Ising model on the centred rectangular lattice, with J₁, J₂, J₅ and h

The infinite centred rectangular lattice consists of the integer points (x, y) with x + y even, with metric R² = x² + 2y². Each site has a spin σ = ±1, and H = Σ J σᵢσⱼ − Σ h σᵢ, counting each pair once, with couplings labelled by symmetry class.

class | R² | example | pairs per site
1 | 3 | (0,0) to (1,1) | 2
2 | 4 | (0,0) to (2,0) | 1
5 | 12 | (0,0) to (2,2) | 2

Bound the ground-state energy per site, E₀, for (J₁, J₂, J₅, h) = (3, 1, 1, 1), (3, −3, 1, 15), (6, 4, −1, 18), (−5, −5, 3, 1), (3, −1, 1, 1), (2, 2, 2, 1) and (−8, 3, −1, 1).

With spatial averages M = ⟨σ⟩ and C = ⟨σᵢσⱼ⟩, the energy per site is E = 2J₁C₁ + J₂C₂ + 2J₅C₅ − hM. An inequality that holds in every state of a small cluster can be averaged over all the cluster's symmetry images. That makes it a linear constraint on these moments in any configuration, periodic or not. Below, a, b, c, … are the values on a cluster's sites, in order, and brackets give the classes of their pairs. Each step adds a constraint that the last optimum violates, and minimizes E again. The steps were picked from a wider search, with the final certificate known.

For (3, 1, 1, 1), E = −M + 6C₁ + C₂ + 2C₅. Term by term, E ≥ −10 at the moments (M, C₁, C₂, C₅) = (1, −1, −1, −1).
On the pair a (0,0), b (2,0) [in class 2], L₁ = ⟨(1−a)(1−b)⟩ = 1 − 2M + C₂ ≥ 0. It was −2 at the last optimum; now linear programming gives E ≥ −9 at (0, −1, −1, −1).
On the straight row a (0,0), b (1,1), c (2,2) [ab, bc in class 1; ac in 5], ⟨(a+b+c)²⟩ = 3 + 4C₁ + 2C₅ ≥ 1, as the sum is odd, so L₂ = 1 + 2C₁ + C₅ ≥ 0. It was −2; now E ≥ −5 at (0, −1, −1, 1).
On (0,0), (2,0), (1,1) [ac, bc in 1; ab in 2], (a+b+c)² ≥ 1 gives L₃ = 1 + 2C₁ + C₂ ≥ 0. It was −2; now E ≥ −4 at (1, −1, 1, 1).
On (0,0), (1,1) [in class 1], L₄ = ⟨(1−a)(1−b)⟩ = 1 − 2M + C₁ ≥ 0. It was −2; now E ≥ −10/3 at (1/3, −1/3, −1/3, −1/3).
The certificate is E + 10/3 = (1/6)L₁ + 2L₂ + (5/6)L₃ + (1/3)L₄, in which no term is negative. From above, a search of periodic cells suggests σ = −1 only where x ≡ 0 mod 3 (3-site cell). Per cell 4 of 6, 2 of 3 and 4 of 6 pairs are antiparallel, which matches the optimum, so E₀ = −10/3.
Relative to the ordering energy (a uniformly random configuration’s energy minus this one’s), 10/3, the gap went 200%, 170%, 50%, 20%, 0, and dropping one constraint reopens it to 5.0% (L₁), 110% (L₂), 50% (L₃) or 20% (L₄). For general couplings the multipliers are (4J₂ + 8J₅ + h − 4J₁)/6 on L₁, 2J₅ on L₂, (4J₁ + 2J₂ − 8J₅ − h)/6 on L₃ and (2J₁ − 2J₂ − 4J₅ + h)/3 on L₄. Varying h alone, the proof holds for 0 ≤ h ≤ 6.

For (3, −3, 1, 15), E = −15M + 6C₁ − 3C₂ + 2C₅. With L₁ to L₄, E ≥ −14 at (1, 1, 1, −1).
On (0,0), (2,2) [in class 5], L₅ = ⟨(1−a)(1−b)⟩ = 1 − 2M + C₅ ≥ 0. It was −2; now E ≥ −32/3 at (1/3, −1/3, 1, −1/3).
The certificate is E + 32/3 = (1/6)L₂ + (17/3)L₄ + (11/6)L₅ + 3(1 − C₂). Take σ = −1 only where y ≡ 0 mod 3 (3-site cell). Per cell 4 of 6, 0 of 3 and 4 of 6 pairs are antiparallel, which matches the optimum, so E₀ = −32/3.
Relative to the ordering energy, 32/3, the gap went 31%, 0, and dropping one constraint reopens it to 3.1% (L₂), 106% (L₄) or 31% (L₅). For general couplings the multipliers are (4J₁ + 4J₅ − h)/6 on L₂, (2J₁ − 4J₅ + h)/3 on L₄, (8J₅ + h − 4J₁)/6 on L₅ and −J₂ on (1 − C₂). Varying J₅ alone, the proof holds for 3/4 ≤ J₅ ≤ 21/4. Below 3/4 the structure is beaten by σ = +1 everywhere, with moments (1, 1, 1, 1). Above 21/4 it is beaten by σ = −1 only where y ≡ 0, 1 mod 4 (4-site cell), with moments (0, 0, 1, −1).

For (6, 4, −1, 18), E = −18M + 12C₁ + 4C₂ − 2C₅. With L₁ to L₅, E ≥ −40/3 at (1/3, −1/3, −1/3, 1).
On a (1,−1), b (0,0), c (2,0), d (−1,1), e (1,1), f (0,2), g (2,2) [ab, ac, bd, be, ce, df, ef, eg in 1; bc, de, fg in 2; ae, bf, cg in a further class 3, with R² = 8; cd, dg in a further class 4, with R² = 11; ad, bg, cf in 5; af, ag in a further class 7, with R² = 19], ⟨(2b+c+2d+e+f−a−g−2)²⟩ = 17 − 20M + 12C₁ + 6C₂ − 6C₅ ≥ 1, so L₆ = 8 − 10M + 6C₁ + 3C₂ − 3C₅ ≥ 0. It was −4/3; now E ≥ −112/9 at (1/3, −1/3, −1/3, 5/9).
On a (0,0), b (2,0), c (−1,1), d (1,1), e (0,2), add these lines, whose means follow the arrows:
  −(a + c + d + e) → −4M
  ac + ad + ce + de → 4C₁
  ab + cd → 2C₂
  −be → −C₅
Over 2⁵ states the least sum is −3, so L₇ = 3 − 4M + 4C₁ + 2C₂ − C₅ ≥ 0. It was −8/9; now E ≥ −11 at (1/2, 0, 0, 1).
The certificate is E + 11 = (1/2)L₁ + 5L₄ + (7/4)L₇ + (1/4)(1 − C₅). Take σ = −1 only at (0,0), with periods (2,2), (2,−2) (4-site cell). Per cell 4 of 8, 2 of 4 and 0 of 8 pairs are antiparallel, which matches the optimum, so E₀ = −11.
Relative to the ordering energy, 11, the gap went 21%, 13%, 0, and dropping one constraint reopens it to 3.9% (L₁), 35% (L₄) or 13% (L₇). The simpler choice of σ = −1 only where x ≡ 0 mod 3 (3-site cell) has moments (1/3, −1/3, −1/3, −1/3), so the certificate's nonzero term is 1 − C₅ = 4/3, and it lies (1/4)·(4/3) = 1/3 above the lower bound.

For (−5, −5, 3, 1), E = −M − 10C₁ − 5C₂ + 6C₅. With L₁ to L₇, E ≥ −21 at (0, 1, 1, −1).
On the sites of L₂, (a−b+c)² ≥ 1 gives L₈ = 1 − 2C₁ + C₅ ≥ 0. It was −2; now E ≥ −11 at (0, 0, 1, −1).
The certificate is E + 11 = (1/2)L₅ + 5L₈ + 5(1 − C₂) + (1/2)(1 + C₅). Take σ = −1 only where y ≡ 0, 1 mod 4 (4-site cell). Per cell 4 of 8, 0 of 4 and 8 of 8 pairs are antiparallel, which matches the optimum, so E₀ = −11.
Relative to the ordering energy, 11, the gap went 91%, 0, and dropping one constraint reopens it to 4.5% (L₅) or 91% (L₈). As C₁ = −(1/2)L₈ + (1/2)(1 + C₅), any configuration within ε of E₀ has −(1/10)ε ≤ C₁ ≤ ε.

For (3, −1, 1, 1), E = −M + 6C₁ − C₂ + 2C₅. With L₁ to L₈, E ≥ −5 at (0, −1, 1, 1).
The certificate is E + 5 = 2L₂ + (1/2)L₄ + (3/2)(1 + C₁) + (1 − C₂). Take σ = −1 only where x ≡ 0 mod 2 (2-site cell). Per cell 4 of 4, 0 of 2 and 0 of 4 pairs are antiparallel, which matches the optimum, so E₀ = −5.
Relative to the ordering energy, 5, dropping one constraint reopens the gap to 80% (L₂). Dropping just L₄ costs nothing. The simpler choice of σ = +1 everywhere has moments (1, 1, 1, 1), so the certificate's nonzero terms are L₂ = 4 and 1 + C₁ = 2, and it lies 2·4 + (3/2)·2 = 11 above the lower bound.

For (2, 2, 2, 1), E = −M + 4C₁ + 2C₂ + 4C₅. With L₁ to L₈, E ≥ −6 at (0, 0, −1, −1).
The certificate is E + 6 = (1/2)L₁ + 2L₂ + (3/2)(1 + C₂) + 2(1 + C₅). Take σ = −1 only where x ≡ 0, 1 mod 4 (4-site cell). Per cell 4 of 8, 4 of 4 and 8 of 8 pairs are antiparallel, which matches the optimum, so E₀ = −6.
As C₁ = (1/2)L₂ − (1/2)(1 + C₅), any configuration within ε of E₀ has −(1/4)ε ≤ C₁ ≤ (1/4)ε.

For (−8, 3, −1, 1), E = −M − 16C₁ + 3C₂ − 2C₅. With L₁ to L₈, E ≥ −21 at (0, 1, −1, 1).
On the sites of L₃, (a+b−c)² ≥ 1 gives L₉ = 1 − 2C₁ + C₂ ≥ 0. It was −2; now E ≥ −16 at (1, 1, 1, 1).
The certificate is E + 16 = (1/2)L₁ + (5/2)L₉ + 11(1 − C₁) + 2(1 − C₅). Take σ = +1 everywhere. Per cell 0 of 2, 0 of 1 and 0 of 2 pairs are antiparallel, which matches the optimum, so E₀ = −16.
Relative to the ordering energy, 16, the gap went 31%, 0, and dropping one constraint reopens it to 31% (L₉). Dropping just L₁ costs nothing. For general couplings the multipliers are h/2 on L₁, (2J₂ − h)/2 on L₉, h − 2J₁ − 2J₂ on (1 − C₁) and −2J₅ on (1 − C₅). Varying h alone, the proof holds for 0 ≤ h ≤ 6.

The searches whose results were kept took 0.4 s.